Hydrogen in a hard sphere with a cubic field

In atomic units and without spin, H = ½p² − 1/r − 40(x⁴ + y⁴ + z⁴ − 3x²y² − 3y²z² − 3z²x²) in the continuum ball r < 1, with ψ = 0 at its wall. Enclose E, the lowest level with L_z ≡ 1 mod 4 and odd parity in z. Levels are counted within that sector.

Bounds are rounded outwards (lower ones and floors down, upper ones up). Gaps come from the printed numbers.

Split off U = −40(x⁴ + y⁴ + z⁴ − 3x²y² − 3y²z² − 3z²x²), which is at least −40 in the ball. The rest separates, and local energies bound its first levels:
level | orbital (m) | at least | with U = −40
1 | 3d (1) | 14.96 | −25.04
2 | 5g (−3) | 32.03 | −7.97
3 | 5g (1) | 32.03 | −7.97
4 | 4d (1) | 39.31 | −0.69
5 | 7i (−3) | 53.91 | 13.91
6 | 7i (1) | 53.91 | 13.91
7 | 7i (5) | 53.91 | 13.91
8 | 6g (−3) | 66.75 | 26.75
9 | 6g (1) | 66.75 | 26.75
10 | 5d (1) | 73.60 | 33.60
11 | 9l (−7) | 80.50 | 40.50

Try f = r²(1 − r)Y(2, 1), where Y(ℓ, m) are normalized spherical harmonics with Condon–Shortley signs.
  (x⁴ + y⁴ + z⁴ − 3x²y² − 3y²z² − 3z²x²)Y(2, 1) = r⁴[−(4/21)Y(2, 1) + (5√6/231)Y(4, 1) − (5√42/231)Y(4, −3) + (5√30030/6006)Y(6, 5) + (5√455/429)Y(6, 1) + (0.033693)Y(6, −3)], and ⟨r⁴⟩ = 42/143.
With ⟨½p²⟩ = 18 and ⟨1/r⟩ = 3/2, E ≤ 18 − 1.5 + 320/143 ≤ 18.74, and the variance is 181.6. Temple's bound E ≥ ⟨H⟩ − variance/(ρ − ⟨H⟩) needs a floor ρ under level 2 but above ⟨H⟩, and −7.97 is too low.

To raise it, replace U by sU − 40(1 − s), so that every level rises with s. A floor ρ for one level then stays valid at larger s. There, each negative root of (H − ρ)v = μ(H − ρ)²v in a basis gives a floor ρ + 1/μ for one of the levels below (Lehmann). With 168 polynomials, and each s chosen beforehand from their Ritz values:
s | floor used | new floors, from level 1 | seconds, given the matrices
0.15 | 40.50 for level 11 | −18.80, −2.21, −1.56, 5.54, 19.51, 20.13, 20.27, 32.56, 33.08, 39.83 | 0.06
0.3 | 39.83 for level 10 | −12.58, 3.51, 4.82, 11.74, 25.10, 26.34, 26.61, 38.34, 39.37 | 0.01
0.55 | 38.34 for level 8 | −2.26, 12.97, 15.39, 22.02, 34.42, 36.64, 37.12 | 0.01
0.6 | 36.64 for level 6 | −0.20, 14.86, 17.49, 24.07, 36.27 | 0.01
0.85 | 36.27 for level 5 | 10.06, 24.21, 27.95, 34.25 | 0.008
0.95 | 34.25 for level 4 | 14.14, 27.92, 32.09 | 0.008
1 | 32.09 for level 3 | 16.18, 29.77 | 0.008
With ρ = 29.77 as the floor for level 2, the single function f gives E ≥ 18.738 − 181.6/11.03 ≥ 2. Four orthogonal functions, each normalized, do better:
function | row of H | row of H² | coefficient
r²(1 − r)Y(2, 1) | 18.7378, 8.2638, 1.9114, −3.4951 | 532.679, 972.100, 140.067, −328.636 | 50
r²(1 − r)(r − 7/10)Y(2, 1) | 8.2638, 48.5340, 1.5563, −3.3728 | 972.100, 4181.734, 212.582, −542.462 | −12
r⁴(1 − r)Y(4, −3) | 1.9114, 1.5563, 40.8765, 0.8380 | 140.067, 212.582, 2643.806, 85.838 | −1
r⁶(1 − r)Y(6, 1) | −3.4951, −3.3728, 0.8380, 64.4526 | −328.636, −542.462, 85.838, 7269.033 | 1
That mixture has ⟨H⟩ ≈ 43598.1375/2646 ≈ 16.4770, ⟨H²⟩ ≈ 748339.115/2646 ≈ 282.819 and variance 11.3, so 15.62 ≤ E ≤ 16.48.

Lehmann's lower bound is Temple's for the best mixture. Here it and Ritz's upper bound use polynomials in r, x, y and z that vanish at the wall, and Δ ≈ 13.6 is the distance to level 2.
degree | functions | Lehmann from 29.77 | Ritz | gap/Δ | seconds, given the matrices
3 | 1 | 2 | 19 | 1.3 | 0.003
4 | 2 | 15.5 | 16.6 | 0.081 | 0.003
5 | 5 | 15.58 | 16.50 | 0.068 | 0.003
6 | 8 | 15.76 | 16.47 | 0.052 | 0.003
7 | 14 | 15.86 | 16.27 | 0.030 | 0.003
9 | 30 | 16.164 | 16.191 | 0.0020 | 0.004
11 | 55 | 16.1781 | 16.1877 | 7.1e-4 | 0.006
13 | 91 | 16.18673 | 16.18697 | 1.8e-5 | 0.007
16 | 168 | 16.1869448 | 16.1869498 | 3.7e-7 | 0.02
The first floor, −7.97, is below E itself.

The best function has ⟨x⁴ + y⁴ + z⁴ − 3x²y² − 3y²z² − 3z²x²⟩ ≈ −0.0190 (f has −0.0559), and its largest weights are 0.9851 on Y(2, 1), 0.0061 on Y(4, −3), 0.0060 on Y(6, 1), 0.0015 on Y(6, 5) and 8.8e-4 on Y(4, 1) (uncertified).

Scaling the applied field:
factor | steps in s | level 2's floor before | after | lower | upper
0.1 | 1 | 28.03 | 31.87 | 15.1296 | 15.1298
0.3 | 1 | 20.03 | 31.51 | 15.4274 | 15.4275
0.7 | 3 | 4.03 | 30.61 | 15.9162 | 15.9163
1 | 7 | −7.97 | 29.77 | 16.1869 | 16.1870
Factor 1.3 was skipped, as level 2's floor would lie barely above E.